A sum of squares for a cluster–Ising model on an infinite chain of period three

Each site has a spin ½ with Pauli matrices X, Y, Z, and a string is a product of these. H is the sum of h over all shifts of the site numbers by multiples of 3. Enclose the ground-state energy per cell, e₀, for
  (a) h = −Z₃X₄Z₅ − Z₁X₂Z₃ − Z₂X₃Z₄ − Z₁Z₂ − Z₂Z₃ − Z₃Z₄
  (b) h = −4Z₃X₄Z₅ − 2Z₁X₂Z₃ − 2Z₂X₃Z₄ − 3X₁X₂ − 3X₂X₃ − 3X₃X₄

Bounds are rounded outwards (lower ones down, upper ones up). Unless stated otherwise, percentages come from the rounded numbers as printed.

(a) Giving each term its own lowest eigenvalue, e₀ ≥ −6. The aim is to write the energy as a constant plus squares A†A, whose means cannot be negative. H is unchanged by shifts. Average the ground state over them, and write ≃ between operators that then have equal means. In A†A, two strings with real coefficients leave a cross term only if they commute, and a relative factor i reverses that. Take
  A₁ = 5 − 8Z₂Z₃ + 3iZ₁Y₂ + 3iY₃Z₄
    A₁†A₁ = 107 − 80Z₂Z₃ − 48Z₁X₂Z₃ − 48Z₂X₃Z₄ + 18Z₁Y₂Y₃Z₄
  A₂ = 4 − 2Z₂X₃Z₄ − 2Z₃Z₅ − Z₃X₅Z₆ − Z₁Y₂Y₃Z₄ − Z₃Y₄Y₅Z₆
    A₂² = 27 − 16Z₂X₃Z₄ − 16Z₃Z₅ − 8Z₃X₅Z₆ − 8Z₁Y₂Y₃Z₄ − 8Z₃Y₄Y₅Z₆ + 4Z₁X₂Z₃ − 4Z₂Y₃X₄Y₅Z₆ + 2Z₁Y₂X₃X₄Y₅Z₆
  A₃ = 5 − 2Z₃X₄Z₅ − 2Z₃Z₄ − Z₄X₅Z₆ − 2Z₄Z₅
    A₃² = 38 − 20Z₃X₄Z₅ − 20Z₃Z₄ − 10Z₄X₅Z₆ − 20Z₄Z₅ + 4Z₃Y₄Y₅Z₆ + 4Z₃X₅Z₆ + 8Z₃Z₅ ≃ 38 − 20Z₃X₄Z₅ − 20Z₃Z₄ − 10Z₁X₂Z₃ − 20Z₁Z₂ + 4Z₃Y₄Y₅Z₆ + 4Z₃X₅Z₆ + 8Z₃Z₅
Let W = A₁†A₁ + 2A₂² + 4A₃², and compare it with the energy term by term:
operator | coefficient in W | in 80h
Z₃X₄Z₅ | 4·(−20) = −80 | −80
Z₁X₂Z₃ | −48 + 2·4 + 4·(−10) = −80 | −80
Z₂X₃Z₄ | −48 + 2·(−16) = −80 | −80
Z₁Z₂ | 4·(−20) = −80 | −80
Z₂Z₃ | −80 | −80
Z₃Z₄ | 4·(−20) = −80 | −80
Z₁Y₂Y₃Z₄ | 18 + 2·(−8) = 2 | 0
Z₃Z₅ | 2·(−16) + 4·8 = 0 | 0
Z₃X₅Z₆ | 2·(−8) + 4·4 = 0 | 0
Z₃Y₄Y₅Z₆ | 2·(−8) + 4·4 = 0 | 0
Z₂Y₃X₄Y₅Z₆ | 2·(−4) = −8 | 0
Z₁Y₂X₃X₄Y₅Z₆ | 2·2 = 4 | 0
1 | 107 + 2·27 + 4·38 = 313 | 0
So 80h ≃ W − 313 − 2Z₁Y₂Y₃Z₄ + 8Z₂Y₃X₄Y₅Z₆ − 4Z₁Y₂X₃X₄Y₅Z₆. As ⟨W⟩ ≥ 0 and no string's mean exceeds 1 in size, e₀ ≥ (−313 − 2 − 8 − 4)/80 = −4.0875.

For an upper bound, start from the uniform mixture with Z₁X₂Z₃ = Z₂X₃Z₄ = Z₃X₄Z₅ = 1, repeated every three sites. With c = cos θ and s = sin θ, U = exp(iθG/2) has U†PU = cP + i·sPG if P anticommutes with G. Apply U, with all its repeats, in turn for
  G = Z₃Y₄, c₁ = 15/17, s₁ = 8/17
  G = Y₃Z₄, c₂ = 15/17, s₂ = 8/17
  G = Z₂Y₃, c₃ = 12/13, s₃ = 5/13
Only products of the fixed strings have nonzero means in the starting state, so ⟨Z₃X₄Z₅⟩ = c₁c₃ = 180/221, ⟨Z₁X₂Z₃⟩ = c₁c₂ = 225/289, ⟨Z₂X₃Z₄⟩ = c₂c₃ = 180/221, ⟨Z₁Z₂⟩ = s₁ = 8/17, ⟨Z₂Z₃⟩ = s₂c₃ = 96/221, ⟨Z₃Z₄⟩ = c₂s₃ = 75/221. This gives ⟨h⟩ = −180/221 − 225/289 − 180/221 − 8/17 − 96/221 − 75/221 ≤ −3.6518.

Hence −4.0875 ≤ e₀ ≤ −3.6518, a gap of 12% of the trial energy's depth below the spectrum's mean (at 0). A ring of 12 sites gives −3.831 (uncertified). Of the unrounded lower bound's slack in that ring, in shares rounded to add up, the squares in turn hold 22%, 19%, 25%, and the leftover terms 34%.

(b) Term by term, e₀ ≥ −17. Average as before. Take
  A₁ = 2Z₁X₂Z₃ + 2X₂X₃ − 3X₄X₅
    A₁² = 17 − 12Z₁X₂Z₃X₄X₅ − 12X₂X₃X₄X₅
  A₂ = 2 − 7Z₃X₄Z₅ + 2iY₃Z₅ + 2iZ₃Y₅ + iX₂Y₃X₄Z₅ + Z₁X₂X₄Z₅ + 2Z₂Y₃Y₄Z₅
    A₂†A₂ = 67 − 28Z₃X₄Z₅ + 4Z₁X₂X₄Z₅ + 8Z₂Y₃Y₄Z₅ − 28X₃X₄ − 28X₄X₅ − 14X₂X₃ − 14Z₁X₂Z₃ − 28Z₂X₃Z₄ + 8X₃X₅ + 4X₂X₄ + 4X₂X₃X₄X₅ + 4Z₁X₂Z₃X₄X₅ + 4Z₁Y₂Y₃Z₄ ≃ 67 − 28Z₃X₄Z₅ + 4Z₁X₂X₄Z₅ + 8Z₂Y₃Y₄Z₅ − 28X₃X₄ − 28X₁X₂ − 14X₂X₃ − 14Z₁X₂Z₃ − 28Z₂X₃Z₄ + 8X₃X₅ + 4X₂X₄ + 4X₂X₃X₄X₅ + 4Z₁X₂Z₃X₄X₅ + 4Z₁Y₂Y₃Z₄
  A₃ = 4 − 3Z₁X₂Z₃ − 3X₃X₅ − 2Z₁Y₂Y₃Z₄
    A₃² = 38 − 24Z₁X₂Z₃ − 24X₃X₅ − 16Z₁Y₂Y₃Z₄ + 12Z₂X₃Z₄
  A₄ = 6 − 3Z₃X₄Z₅ − 4X₅X₆ − Z₁X₂X₄Z₅ − 2Z₂Y₃Y₄Z₅
    A₄² = 66 − 36Z₃X₄Z₅ − 48X₅X₆ − 12Z₁X₂X₄Z₅ − 24Z₂Y₃Y₄Z₅ + 6Z₁X₂Z₃ + 12Z₂X₃Z₄ + 4Z₁Y₂Y₃Z₄ ≃ 66 − 36Z₃X₄Z₅ − 48X₂X₃ − 12Z₁X₂X₄Z₅ − 24Z₂Y₃Y₄Z₅ + 6Z₁X₂Z₃ + 12Z₂X₃Z₄ + 4Z₁Y₂Y₃Z₄
Let W = A₁² + 3A₂†A₂ + A₃² + A₄²:
operator | in W | in 30h
Z₃X₄Z₅ | 3·(−28) − 36 = −120 | −120
Z₁X₂Z₃ | 3·(−14) − 24 + 6 = −60 | −60
Z₂X₃Z₄ | 3·(−28) + 12 + 12 = −60 | −60
X₁X₂ | 3·(−28) = −84 | −90
X₂X₃ | 3·(−14) − 48 = −90 | −90
X₃X₄ | 3·(−28) = −84 | −90
Z₁X₂Z₃X₄X₅ | −12 + 3·4 = 0 | 0
X₂X₃X₄X₅ | −12 + 3·4 = 0 | 0
Z₁X₂X₄Z₅ | 3·4 − 12 = 0 | 0
Z₂Y₃Y₄Z₅ | 3·8 − 24 = 0 | 0
X₃X₅ | 3·8 − 24 = 0 | 0
X₂X₄ | 3·4 = 12 | 0
Z₁Y₂Y₃Z₄ | 3·4 − 16 + 4 = 0 | 0
1 | 17 + 3·67 + 38 + 66 = 322 | 0
So 30h ≃ W − 322 − 6X₁X₂ − 6X₃X₄ − 12X₂X₄. Thus e₀ ≥ (−322 − 6 − 6 − 12)/30 = −173/15 ≥ −11.5334.

For an upper bound, start from the uniform mixture with X₁X₂ = X₂X₃ = X₃X₄ = 1, repeated every three sites. Apply U, with all its repeats, in turn for
  G = Z₃Y₅, c₁ = 24/25, s₁ = 7/25
  G = Z₂Y₄, c₂ = 40/41, s₂ = 9/41
Then ⟨Z₃X₄Z₅⟩ = s₁c₂ = 56/205, ⟨Z₁X₂Z₃⟩ = 0, ⟨Z₂X₃Z₄⟩ = c₁s₂ = 216/1025, ⟨X₁X₂⟩ = c₁c₂² = 1536/1681, ⟨X₂X₃⟩ = c₁²c₂ = 4608/5125, ⟨X₃X₄⟩ = c₁c₂ = 192/205. This gives ⟨h⟩ = −4·(56/205) − 2·(216/1025) − 3·(1536/1681) − 3·(4608/5125) − 3·(192/205) ≤ −9.7624.

Hence −11.5334 ≤ e₀ ≤ −9.7624, a gap of 18% of the trial energy's depth below the spectrum's mean (at 0). A ring of 12 sites gives −10.166. The squares hold 14%, 27%, 23%, 25%, and the leftover terms 11%.